Certifying the spin gap of a seven-site cluster with nine bonds in the Hubbard model

The seven sites have one orbital each, and the nine bonds are 1–2–3–4, 6–7, 1–3, 1–6, 2–4, 2–5 and 3–5. The Hamiltonian is H = −t Σ hᵢⱼ + Σ εᵢnᵢ + U Σ nᵢ↑nᵢ↓, where hᵢⱼ = Σσ (c†ᵢσ cⱼσ + h.c.) hops along a bond. Here t = 1 and U = 6, so energies are in units of t. The site energy εᵢ is −2 on sites 2 and 3, and 0 elsewhere.

For five electrons in this finite lattice model, E(S) is the lowest energy with total spin S. Which spin lies lowest, and by how much?

Bounds are rounded outwards (lower ones down, upper ones up). Gaps and percentages come from the rounded numbers.

The one-electron levels are −4.3923, −1.3254, −1, 0 (twice), 1 and 1.7177, so five free electrons leave an open shell, with one in the orbital at −1. Site by site, the frontier orbital is (0, 0.71, −0.71, 0, 0, 0, 0) at −1.

S | multiplets | free electrons | E(S) ≤ (numerical eigenvector)
1/2 | 490 | −12.44 | −8.864
3/2 | 224 | −11.11 | −8.460
5/2 | 21 | −6.72 | −6.717

The trial states suggest Δ = E(3/2) − E(1/2) ≈ 0.404, but a positive lower bound on Δ needs a lower bound on E(3/2) above −8.864. We minimize ⟨H⟩ over moments for which ⟨A†B⟩ is a positive semidefinite matrix, and verify the dual solution in interval arithmetic. The sector enters as ⟨A†Z⟩ = 0 for Z = Σnᵢ − 5 and the total Sᶻ − S and S⁺, which annihilate a multiplet's top state. Operators that lead to an impossible sector are set to annihilate the state. Moments are averaged over the four permutations of the sites that preserve H. Rung 0 draws A and B from 1, cᵢσ, nᵢ, nᵢ↑nᵢ↓, cᵢ↑cᵢ↓ and the spins Sᵢ, and each later rung adds a family, all together with adjoints, spin-rotated images and i ↔ j.

rung | added | moments | seconds | E(1/2) ≥ | E(3/2) ≥ | Δ ≥ | Δ ≤
0 | – | 165 and 165 | 0.1 | −11.973 | −10.665 | −1.801 | 3.513
1 | nᵢ↓cᵢ↑ on the 7 sites | 233 and 233 | 0.2 | −9.775 | −8.922 | −0.058 | 1.315
2 | Sᶻᵢcⱼ↑ + S⁻ᵢcⱼ↓ on the 9 bonds | 469 and 469 | 0.5 | −9.022 | −8.567 | 0.297 | 0.562
3 | Sᶻᵢcₖ↑ + S⁻ᵢcₖ↓ on the 6 pairs i, k two bonds apart | 745 and 745 | 1.2 | −8.973 | −8.536 | 0.328 | 0.513
4 | S⁺ᵢcⱼ↓ on the 9 bonds | 1085 and 1085 | 2.8 | −8.941 | −8.474 | 0.390 | 0.481
5 | nᵢcⱼ↑ on the 9 bonds | 1530 and 1530 | 8.3 | −8.907 | −8.465 | 0.399 | 0.447
6 | c†c and cc on all 21 pairs (the D, Q and G conditions) | 1910 and 1910 | 27 | −8.896 | −8.462 | 0.402 | 0.436
7 | Sᶻᵢ(nⱼ↓ − ½)cⱼ↑ + S⁻ᵢ(nⱼ↑ − ½)cⱼ↓ on the 9 bonds | 2520 and 2520 | 43 | −8.880 | −8.461 | 0.403 | 0.420

Rung 2 is the first to prove Δ > 0, and the last bracket is 4.2% as wide as the expected gap. For the other spins, a certified diagonalization gives E(5/2) ≥ −6.718. So the ground state is a doublet, and these bounds put every other spin at least 0.403 higher. Here the sectors are small enough for verified Cholesky factorizations of H − E. With the numerical eigenvectors they give −8.8650 ≤ E(1/2) ≤ −8.8649 and −8.4608 ≤ E(3/2) ≤ −8.4607, so 0.4041 ≤ Δ ≤ 0.4043. The differences of each rung's two lower bounds, 0.853, 0.455, 0.437, 0.467, 0.442, 0.434 and 0.419 from rung 1 on, are only estimates. At rung 6, a rotation-invariant mixture with only ⟨S²⟩ ≥ 15/4 has 696 moments and gives E(3/2) ≥ −8.611, a loss of 0.149. Keeping Sᶻ = 3/2 but dropping the condition on S⁺ gives −8.462, with no loss at these digits.

Some uncertified moments at rung 7, beside the symmetry-averaged trial states', are:

moment | S = 1/2, optimum | S = 1/2, trial | S = 3/2, optimum | S = 3/2, trial
⟨Sᶻ₁⟩ | 0.035 | 0.036 | 0.273 | 0.273
⟨Sᶻ₂⟩ | −0.018 | −0.021 | −0.030 | −0.030
⟨Sᶻ₄⟩ | 0.269 | 0.275 | 0.322 | 0.322
⟨Sᶻ₆⟩ | 0.005 | 0.001 | 0.268 | 0.268
⟨Sᶻ₇⟩ | −0.041 | −0.045 | 0.376 | 0.376
⟨h₁₂⟩ | 0.550 | 0.539 | 0.571 | 0.571
⟨h₁₆⟩ | 1.007 | 1.008 | 0.705 | 0.705
⟨h₂₃⟩ | 1.230 | 1.248 | 1.253 | 1.254
⟨h₂₄⟩ | 0.652 | 0.651 | 0.633 | 0.633
⟨h₆₇⟩ | 1.089 | 1.097 | 0.662 | 0.662
electrons per orbital at −1.3254 | 1.653 | 1.663 | 0.997 | 0.997
electrons per orbital at −1.0000 | 0.148 | 0.137 | 0.137 | 0.136
electrons per orbital at 0.0000 | 0.594 | 0.593 | 0.992 | 0.993
electrons per orbital at 1.0000 | 0.114 | 0.117 | 0.038 | 0.038
electrons per orbital at 1.7177 | 0.076 | 0.079 | 0.027 | 0.028

For other values of U the first rungs give these lower bounds on Δ.

U | E(1/2) ≤ | E(3/2) ≤ | difference | rung 1 | rung 2 | rung 3 | rung 4 | rung 5 | rung 6 | rung 7
−8 | −26.537 | −18.323 | 8.214 | 8.104 | 8.176 | 8.189 | 8.210 | 8.212 | 8.213 | 8.213
−2 | −15.445 | −12.768 | 2.677 | 2.658 | 2.668 | 2.672 | 2.675 | 2.675 | 2.676 | 2.676
1 | −11.426 | −10.390 | 1.036 | 1.025 | 1.032 | 1.033 | 1.035 | 1.035 | 1.035 | 1.035
2 | −10.584 | −9.747 | 0.837 | 0.773 | 0.819 | 0.826 | 0.834 | 0.835 | 0.836 | 0.836
4 | −9.365 | −8.818 | 0.547 | 0.163 | 0.435 | 0.454 | 0.531 | 0.542 | 0.546 | 0.546
8 | −8.527 | −8.211 | 0.316 | −0.234 | 0.199 | 0.233 | 0.302 | 0.311 | 0.315 | 0.315
16 | −7.873 | −7.708 | 0.165 | −0.586 | 0.012 | 0.055 | 0.145 | 0.159 | 0.163 | 0.164